Certified correlations of the spin-1 Heisenberg comb

Each cell n ∈ ℤ has spins aₙ and bₙ of length 1 (ħ = 1), and

H = Σₙ [aₙ·aₙ₊₁ + 1.5 aₙ·bₙ].

Bound the mean of O = (bₙ·aₙ₊₁)², averaged over n, in every ground state, and then other correlations.

Bounds are rounded outwards (lower ones down, upper ones up). Widths come from the printed bounds.

The spectrum of O runs from 1 to 4. A matrix-product state of bond dimension χ = 48 has energy at most U = −3.4487 per cell. A ground state of H is a trial state for H + tΣₙO, so if that operator's energy is at least L(t), then t⟨O⟩ ≥ L(t) − U.

For t = −1, that operator is the sum of the translates of

K = 0.5 a₁·a₂ + 0.5 a₂·a₃ + 0.25 a₁·b₁ + 1.25 a₂·b₂ − 0.5 (b₁·a₂)² − 0.5 (b₂·a₃)².

The lowest sectors of K begin at −4.599 for total spin 1, −4.484 for 2 and −4.386 for 3. So ⟨O⟩ ≤ (−4.599 + 3.4487)/(−1) ≤ 1.151.

Averaged over translations, any state's density matrix on the consecutive sites a₁, b₁, a₂, b₂, a₃, b₃, a₄ (written a₁…a₄) has equal marginals on its first and last five spins. Minimizing the energy over all such matrices, at round values of t picked with hindsight from the optimization below, gives:

t | L(t) | ⟨O⟩
−2 | −8.032 | ≤ 2.292
−1 | −4.557 | ≤ 1.109
−0.5 | −4.011 | ≤ 1.125
10 | 6.551 | ≥ 0.999
20 | 16.555 | ≥ 1.000
50 | 46.557 | ≥ 1.000

With t optimized for each side, and shown rounded, the interval closes as follows. Each row rests on separate certificates, which are not printed. At infinite t, H drops out, which leaves a bound on O alone, such as an end of its spectrum. Widths are fractions of the operator's spectral range.

best cluster tried of each length, by L(0) | L(0) | best t (lower, upper) | ⟨O⟩ | width | time
a₁b₁a₂ | −3.793 | ∞, −1.159 | 1 to 1.317 | 11% | 0.05 s
a₁…b₂ | −3.793 | ∞, −1.16 | 1 to 1.317 | 11% | 0.09 s
a₁…a₃ | −3.548 | ∞, −1.0 | 1 to 1.144 | 4.8% | 0.2 s
b₁…a₄ | −3.511 | ∞, −0.958 | 1 to 1.122 | 4.1% | 0.2 s
a₁…a₄ | −3.492 | 20, −0.832 | 1 to 1.104 | 3.5% | 1 s

Without any U, a₁…a₄ allows 1 to 4; with U = −2.49999 (χ = 1), 1 to 1.937; with U = −3.215 (χ = 2), 1 to 1.325; with U = −3.417 (χ = 4), 1 to 1.140; with U = −3.443 (χ = 8), 1 to 1.111.

The same method bounds other means. The last two columns, from the density matrix that gives L(0) and from the trial state, are uncertified.

operator | spectral range | proved on a₁…a₄ | width | at L(0) | trial state
aₙ·aₙ₊₁ | 3 | −1.113 to −0.682 | 14% | −0.922 | −0.835
aₙ·bₙ | 3 | −1.845 to −1.557 | 9.6% | −1.713 | −1.742
(aₙ·bₙ)² | 3 | 2.792 to 3.548 | 25% | 3.187 | 3.270
bₙ·aₙ₊₁ | 3 | 0.607 to 0.914 | 10% | 0.789 | 0.717
(bₙ·aₙ₊₁)² | 3 | 1 to 1.104 | 3.5% | 1.027 | 1.046
bₙ·bₙ₊₁ | 3 | −1.113 to −0.682 | 14% | −0.922 | −0.826
bₙ·aₙ₊₂ | 3 | −0.952 to −0.317 | 21% | −0.671 | −0.434
aₙ·aₙ₊₂ | 3 | 0.318 to 0.857 | 18% | 0.649 | 0.416
bₙ·bₙ₊₂ | 3 | 0.305 to 0.857 | 18% | 0.649 | 0.436

These averages over n have consequences. The spins aₙ and bₙ are entangled for at least some n, as −1.557 < −1, the limit for separable states.